Free energy of the lattice gas on the trilayer square lattice with two types of bond

The infinite trilayer square lattice has sites A, B and C in each cell (x,y). With a bare letter meaning cell 0, the bonds of type 1 are the translates of A–A(1,0), A–A(0,1), B–B(1,0), B–B(0,1), C–C(1,0) and C–C(0,1); those of type 2 are the translates of A–B and B–C. Each site holds n = 0 or 1 particles. The Boltzmann weight has a factor (1/2)^(nᵢnⱼ) for each bond of type 1 and 2^(nᵢnⱼ) for each bond of type 2. Z sums these weights on a box of N sites with free boundaries. Bound p = lim (ln Z)/N, which is −βf per site.

Bounds are rounded outwards (lower ones down, upper ones up). Gaps and percentages come from the printed numbers.

Give the states 0, 1 independent probabilities (2/3, 1/3) on A and C; (5/8, 3/8) on B. By Gibbs–Bogoliubov, p is at least any state's entropy plus its mean log weight, here 0.6449 + 0.2419 ln(1/2) + (1/12) ln 2, so p ≥ 0.5349.

Order the sites by y, then x, then letter, and write the weight as a product of one factor W per site, which depends on that site and on a few earlier ones, its shield. Summing over the last site turns its W into a number R(shield), and so on backwards, so each site multiplies Z by between min R and max R. Moving a positive factor from some sites in one W to their translates in another leaves p unchanged, and can make R more even. Each site is numbered 0, and its shield 1, 2, … is the first k of its list, but always includes those before the semicolon, with which it interacts.
A: A(−1,0), A(0,−1); B(−1,0), B(0,−1), A(1,−1), B(1,−1), C(−1,0), A(2,−1), C(0,−1), B(2,−1)
B: A, B(−1,0), B(0,−1); C(−1,0), B(1,−1), C(0,−1), C(1,−1), B(2,−1), A(1,−1), C(2,−1)
C: B, C(−1,0), C(0,−1); C(1,−1), B(1,−1), C(2,−1), A, B(−1,0), B(2,−1), A(1,−1)

With nothing moved, only the sites that interact with site 0 matter.
A: W = (1/2)^(n₀n₁ + n₀n₂), so R(00) = 2, R(01) = R(10) = 1 + 1/2 = 3/2, R(11) = 1 + 1/4 = 5/4.
B: W = (1/2)^(−n₀n₁ + n₀n₂ + n₀n₃), so R(000) = R(101) = R(110) = 2, R(001) = R(010) = R(111) = 1 + 1/2 = 3/2, R(011) = 1 + 1/4 = 5/4, R(100) = 1 + 2 = 3.
C: W = (1/2)^(−n₀n₁ + n₀n₂ + n₀n₃), so R(000) = R(101) = R(110) = 2, R(001) = R(010) = R(111) = 1 + 1/2 = 3/2, R(011) = 1 + 1/4 = 5/4, R(100) = 1 + 2 = 3.
Hence 5/4 × 5/4 × 5/4 ≤ e^(3p) ≤ 2 × 3 × 3, and 0.223 ≤ p ≤ 0.964.

At k = 2, move factors from 1 of A to 0 of A; 2 of A to 0 of A; 1 of B to 0 of A; 2 of B to 0 of B; 3 of B to 0 of B; 2 of C to 0 of C and 3 of C to 0 of C.
A: W = (1/2)^(n₀n₁ + n₀n₂) · (4/5)^(n₀ − n₁ − n₂), so R(00) = 1 + 4/5 = 9/5, R(01) = R(10) = 5/4 + 1/2 = 7/4, R(11) = 25/16 + 5/16 = 15/8.
B: W = (1/2)^(−n₀n₁ + n₀n₂ + n₀n₃) · (4/5)^(2n₀ + n₁ − n₂ − n₃), so R(000) = R(101) = R(110) = 1 + 16/25 = 41/25, R(001) = R(010) = R(111) = 5/4 + 2/5 = 33/20, R(011) = 25/16 + 1/4 = 29/16, R(100) = 4/5 + 128/125 = 228/125.
C: W = (1/2)^(−n₀n₁ + n₀n₂ + n₀n₃) · (7/9)^(2n₀ − n₂ − n₃), so R(000) = 1 + 49/81 = 130/81, R(001) = R(010) = 9/7 + 7/18 = 211/126, R(011) = 81/49 + 1/4 = 373/196, R(100) = 1 + 98/81 = 179/81, R(101) = R(110) = 9/7 + 7/9 = 130/63, R(111) = 81/49 + 1/2 = 211/98.
Hence 7/4 × 41/25 × 130/81 ≤ e^(3p) ≤ 15/8 × 228/125 × 179/81, and 0.509 ≤ p ≤ 0.675.

Next, arbitrary moved factors are optimized for each side separately, the lower one by a local search. The upper bound is then the Markov entropy decomposition, which replaces the entropy per site by that of a site given its shield. Gaps are relative to Δ = p − 0.4621, the gain over uniformly random states, which is 0.108 at the midpoint of the best bounds.
k | shield states | p ≥ | p ≤ | gap/Δ | time
2 | 20 | 0.547 | 0.612 | 60% | 0.2 s
3 | 24 | 0.547 | 0.603 | 52% | 0.2 s
4 | 48 | 0.550 | 0.593 | 40% | 0.2 s
5 | 96 | 0.557 | 0.581 | 22% | 0.3 s
6 | 192 | 0.563 | 0.577 | 13% | 0.5 s
7 | 384 | 0.5646 | 0.5746 | 9.3% | 0.7 s
8 | 768 | 0.5661 | 0.5734 | 6.8% | 1 s
9 | 1,536 | 0.5678 | 0.5718 | 3.7% | 3 s
10 | 3,072 | 0.5681 | 0.5716 | 3.2% | 19 s

Adding B(1,−1) for A, C(0,−1) for B and C(2,−1) for C at k = 6 divides the gap by 1.7, while adding B(2,−1) for A, C(2,−1) for B and A(1,−1) for C at k = 10 removes 13% of it. The Bethe approximation, 0.5680, lies 0.093% of Δ below the best lower bound. At k = 7, the upper bound is 0.964 with nothing moved, 0.6115 with one-site factors, 0.5761 with pairs and 0.5746 with triples, as with all factors.

The local distribution that attains the k = 10 upper bound has, uncertified, ⟨nᵢnⱼ⟩ = 0.089 on type 1, ⟨nᵢnⱼ⟩ = 0.183 on type 2 and ⟨nᵢ⟩ = 0.364, against 0.121, 0.125 and 0.347 in the product state. With an added weight w^(nᵢ) for each site, the bounds on p are these.
w | product state ≥ | k = 7 ≥ | k = 7 ≤
4/5 | 0.461 | 0.4885 | 0.4965
7/8 | 0.489 | 0.5182 | 0.5270
10/11 | 0.502 | 0.5312 | 0.5403
1 | 0.534 | 0.5646 | 0.5746
11/10 | 0.568 | 0.599 | 0.611
8/7 | 0.582 | 0.613 | 0.625
5/4 | 0.616 | 0.648 | 0.661